The saturation field of a Heisenberg magnet on an infinite decorated chain of four sites per cell

Site i has spin sᵢ and spin vector Sᵢ (ħ = 1). H is the sum of h over all shifts of the site numbers by multiples of 4. When −BΣᵢ Sᵢᶻ is added, the fully polarized state is a ground state exactly when B ≥ B*. Enclose B* for
  (a) h = S₁·S₂ + S₁·S₃ + S₁·S₅ + S₁·S₆ + S₃·S₄ + S₃·S₅ + S₃·S₆, with all spins 1/2
  (b) h = S₁·S₂ + S₁·S₃ + S₁·S₅ + S₁·S₆ + S₃·S₄ + S₃·S₅ + S₃·S₆, with all spins 1
  (c) h = 3S₁·S₂ + 2S₁·S₃ + 2S₁·S₅ + 2S₁·S₆ + S₃·S₄ + 3S₃·S₅ + 2S₃·S₆, with all spins 1/2
  (d) h = 2S₁·S₂ + 2S₁·S₃ + 3S₁·S₅ + 2S₁·S₆ + S₃·S₄ + 2S₃·S₅ + 3S₃·S₆, with all spins 3/2

Bounds are rounded outwards (lower ones down, upper ones up). Percentages come from the rounded numbers as printed.

(a) Put nᵢ = sᵢ − Sᵢᶻ ≥ 0 and let J be the couplings. Counted from the polarized state, the energy is Σ Jnᵢnⱼ + Σ (B − Σⱼ Jsⱼ)nᵢ plus the transverse exchange. With |A|² = A†A, that exchange is the cross part of W/2, where
  W = |S₃⁺ + S₄⁺|² + |S₁⁺ + S₃⁺ + S₅⁺ + S₆⁺|² + translates.
The rest of W is Σ κᵢSᵢ⁻Sᵢ⁺, and Sᵢ⁻Sᵢ⁺ = nᵢ(2sᵢ + 1 − nᵢ) ≤ 2sᵢnᵢ. Both W and Σ Jnᵢnⱼ are nonnegative and can be dropped. So no number of flips lowers the energy once B ≥ Σⱼ Jsⱼ + κᵢsᵢ at every site:
site | Σⱼ Jsⱼ | κᵢ | field
1 | 3 | 1 + 1 = 2 | 4
2 | 3/2 | 1 | 2
3 | 2 | 1 + 1 = 2 | 3
4 | 1/2 | 1 | 1
So B* ≤ 4.

One magnon, made by Σ uᵢSᵢ⁻, lowers the energy if B < Σ Jsᵢsⱼ(uᵢ − uⱼ)²/Σ sᵢuᵢ². With u = (1, 0, 0, 0), changing sign from cell to cell,
  B* ≥ [1² + (1/4)·2²]/[(1/2)·1²] = 4. The bounds meet, so B* = 4.

(b) Now
  W = |S₃⁺ + S₄⁺|² + |S₁⁺ + S₃⁺ + S₅⁺ + S₆⁺|² + translates.
It is enough that B reach these fields:
site | Σⱼ Jsⱼ | κᵢ | field
1 | 6 | 1 + 1 = 2 | 8
2 | 3 | 1 | 4
3 | 4 | 1 + 1 = 2 | 6
4 | 1 | 1 | 2
So B* ≤ 8.

With u = (1, 0, 0, 0), changing sign from cell to cell,
  B* ≥ [4·1² + 2²]/[1²] = 8. The bounds meet, so B* = 8.

(c) Now
  W = (1/12)|S₁⁺ + 4S₂⁺|² + |S₃⁺ + S₄⁺|² + (1/12)|4S₃⁺ + S₅⁺|² + |S₁⁺ + 2S₃⁺ + S₅⁺|² + |S₁⁺ + S₅⁺ + 2S₆⁺|² + (2/9)|3S₃⁺ + S₅⁺ + 3S₆⁺|² + translates.
It is enough that B reach these fields:
site | Σⱼ Jsⱼ | κᵢ | field
1 | 7 | 1/12 + 1/12 + 1 + 1 + 1 + 1 + 2/9 = 79/18 | 331/36
2 | 7/2 | 4/3 + 4 + 2 = 22/3 | 43/6
3 | 4 | 1 + 4/3 + 4 + 2 = 25/3 | 49/6
4 | 1/2 | 1 | 1
So B* ≤ 331/36.

With u = (8, −1, 1, 0), changing sign from cell to cell,
  B* ≥ [(3/2)·9² + 7² + (1/2)·16² + (1/4)·1²]/[(1/2)·8² + 1²] = 1195/132 ≥ 9.0530.

Hence 9.0530 ≤ B* ≤ 9.1945, a gap of 1.6% of the lower bound.

(d) Now
  W = |S₁⁺ + S₅⁺|² + |S₃⁺ + S₄⁺|² + |S₃⁺ + S₆⁺|² + 2|S₁⁺ + S₃⁺ + S₅⁺ + S₆⁺|² + translates.
It is enough that B reach these fields:
site | Σⱼ Jsⱼ | κᵢ | field
1 | 21 | 1 + 1 + 2 + 2 = 6 | 30
2 | 21/2 | 1 + 2 = 3 | 15
3 | 12 | 1 + 1 + 2 = 4 | 18
4 | 3/2 | 1 | 3
So B* ≤ 30.

With u = (1, 0, 0, 0), changing sign from cell to cell,
  B* ≥ [18·1² + (27/4)·2²]/[(3/2)·1²] = 30. The bounds meet, so B* = 30.